Quantum Max Cut on a strip of 9 edge-sharing triangles

On 11 qubits, hᵢⱼ = (1 − SWAPᵢⱼ)/2 projects on a singlet. Bound the top eigenvalue λ of Σ hᵢⱼ over the 19 edges 1–2, 1–3, 2–3, 2–4, 3–4, 3–5, 4–5, 4–6, 5–6, 5–7, 6–7, 6–8, 7–8, 7–9, 8–9, 8–10, 9–10, 9–11, 10–11.

Bounds are rounded outwards (lower ones down, upper ones up). Percentages come from the printed bounds, and the share of λ that the matching achieves is rounded down.

Any state's score bounds λ from below. A maximum cut, {1,4,5,8,9,11} | {2,3,6,7,10}, misses 2–3, 4–5, 6–7, 8–9, 9–11, and scores 14/2 as a product state. Singlets on the matching 1–3, 4–6, 5–7, 8–10, 9–11 leave 1/4 on the other edges, and score 5 + 14/4 = 8.5.

From above, a star of d edges has Σh ≤ (d+1)/2, so the positive parts of 2⟨h⟩ − 1 form a fractional matching. Its dual, yᵢ + yⱼ ≥ 1 with y = 1/2 on every vertex, gives λ ≤ (19 + 5.5)/2 = 12.25.

Squares of Hermitian operators are nonnegative, and expand by h² = h and {hᵢⱼ, hᵢₖ} = (hᵢⱼ + hᵢₖ − hⱼₖ)/2. Images are under (1 11)(2 10)(3 9)(4 8)(5 7).
  (6 − 4(h₁,₂ + h₂,₄) − h₂,₃)² = 36 − 22(h₁,₂ + h₂,₄) − 7h₂,₃ − 2(h₁,₃ + h₃,₄) − 8h₁,₄, weight 2, 2 images
  (4 − 2h₁,₃ − h₃,₄ − 3h₃,₅)² = 16 − 8h₁,₃ − 4.5h₃,₄ − 10.5h₃,₅ − h₁,₄ − 3h₁,₅ − 1.5h₄,₅, weight 5, 2 images
  (9 − 5h₂,₄ − 3h₃,₄ − 2h₄,₅ − 4h₄,₆)² = 81 − 42.5h₂,₄ − 28.5h₃,₄ − 20h₄,₅ − 36h₄,₆ − 7.5h₂,₃ − 5h₂,₅ − 10h₂,₆ − 3h₃,₅ − 6h₃,₆ − 4h₅,₆, weight 4, 2 images
  (7 − 4h₃,₅ − 2h₄,₅ − 3(h₅,₆ + h₅,₇))² = 49 − 24h₃,₅ − 14h₄,₅ − 19.5(h₅,₆ + h₅,₇) − 4h₃,₄ − 6(h₃,₆ + h₃,₇) − 3(h₄,₆ + h₄,₇) − 4.5h₆,₇, weight 4, 2 images
  (7 − 3(h₄,₆ + h₅,₆ + h₆,₇ + h₆,₈))² = 49 − 19.5(h₄,₆ + h₅,₆ + h₆,₇ + h₆,₈) − 4.5(h₄,₅ + h₄,₇ + h₄,₈ + h₅,₇ + h₅,₈ + h₇,₈), weight 3
  (3 − 2(h₁,₂ + h₁,₃ + h₂,₃))² = 9 − 6(h₁,₂ + h₁,₃ + h₂,₃), weight 29, 2 images
  (3 − 2(h₃,₄ + h₃,₅ + h₄,₅))² = 9 − 6(h₃,₄ + h₃,₅ + h₄,₅), weight 10, 2 images
  (3 − 2(h₅,₆ + h₅,₇ + h₆,₇))² = 9 − 6(h₅,₆ + h₅,₇ + h₆,₇), weight 8
The weighted sum is ≥ 0, with constant 2×2×36 + 2×5×16 + 2×4×81 + 2×4×49 + 3×49 + 2×29×9 + 2×10×9 + 8×9 = 2265. Dropping non-edges, each coefficient of −h should reach 218:
  1–2, 10–11: 2×22 + 29×6 = 218
  1–3, 9–11: 2×2 + 5×8 + 29×6 = 218
  2–3, 9–10: 2×7 + 4×7.5 + 29×6 = 218
  2–4, 8–10: 2×22 + 4×42.5 = 214, short by 4 each
  3–4, 8–9: 2×2 + 5×4.5 + 4×28.5 + 4×4 + 10×6 = 216.5, short by 1.5 each
  3–5, 7–9: 5×10.5 + 4×3 + 4×24 + 10×6 = 220.5
  4–5, 7–8: 5×1.5 + 4×20 + 4×14 + 3×4.5 + 10×6 = 217, short by 1 each
  4–6, 6–8: 4×36 + 4×3 + 3×19.5 = 214.5, short by 3.5 each
  5–6, 6–7: 4×4 + 4×19.5 + 4×4.5 + 3×19.5 + 8×6 = 218.5
  5–7: 2×4×19.5 + 3×4.5 + 8×6 = 217.5, short by 0.5
Since h ≤ 1, λ ≤ (2265 + 20.5)/218 < 10.4840.

Diagonalization certifies 9.63988 ≤ λ ≤ 9.63989. Measured from the lower end, the stars are 27% off and these squares 8.8%. At level k of a hierarchy, a semidefinite program finds the best sum of squares of degree-k polynomials in Paulis or swaps:
  Pauli level 1 (30 moments): λ ≤ 12.7624, 32% off
  swap level 1 (540 moments, 0.1 s): λ ≤ 9.9626, 3.3% off
  Pauli level 2 (540 moments, 0.3 s): λ ≤ 9.8243, 1.9% off
  swap level 1 plus products of two edges (2274 moments, 10 s): λ ≤ 9.64020, 0.0033% off

Uncertified ⟨h⟩ at swap level 1 (in brackets, the top eigenstate), for one edge of each symmetry class: 0.67 (0.66) on 1–2, 0.63 (0.52) on 1–3, 0.18 (0.26) on 2–3, 0.73 (0.72) on 2–4, 0.44 (0.42) on 3–4, 0.69 (0.76) on 3–5, 0.29 (0.24) on 4–5, 0.63 (0.57) on 4–6, 0.42 (0.49) on 5–6, 0.61 (0.36) on 5–7. The relaxation puts 17.691 on the 55 pairs within {1…11}, where a total spin ≥ 1/2 allows (11 − 1)(11 + 3)/8 = 17.5. That constraint alone gives 9.9348, closing 9% of the gap.

Total spin 11/2 scores 0. For each lower total spin S, the top eigenvalue, and its bound from swap level 1 with ⟨hS²⟩ = S(S+1)⟨h⟩ imposed:
  S = 9/2, irrep [10,1], dimension 11 − 1 = 10: x/2 ≈ 2.976, where x⁴ − 15x³ + 79x² − 170x + 121 = 0; bound 3.142
  S = 7/2, irrep [9,2], dimension 55 − 11 = 44: 5.523; bound 5.823
  S = 5/2, irrep [8,3], dimension 165 − 55 = 110: 7.575; bound 7.833
  S = 3/2, irrep [7,4], dimension 330 − 165 = 165: 8.859; bound 9.189
  S = 1/2, irrep [6,5], dimension 462 − 330 = 132: 9.640; bound 9.930
Only S = 1/2 has a bound reaching λ.

By the printed squares alone, the matching achieves 8.5/10.4840 ≥ 81.0% of λ.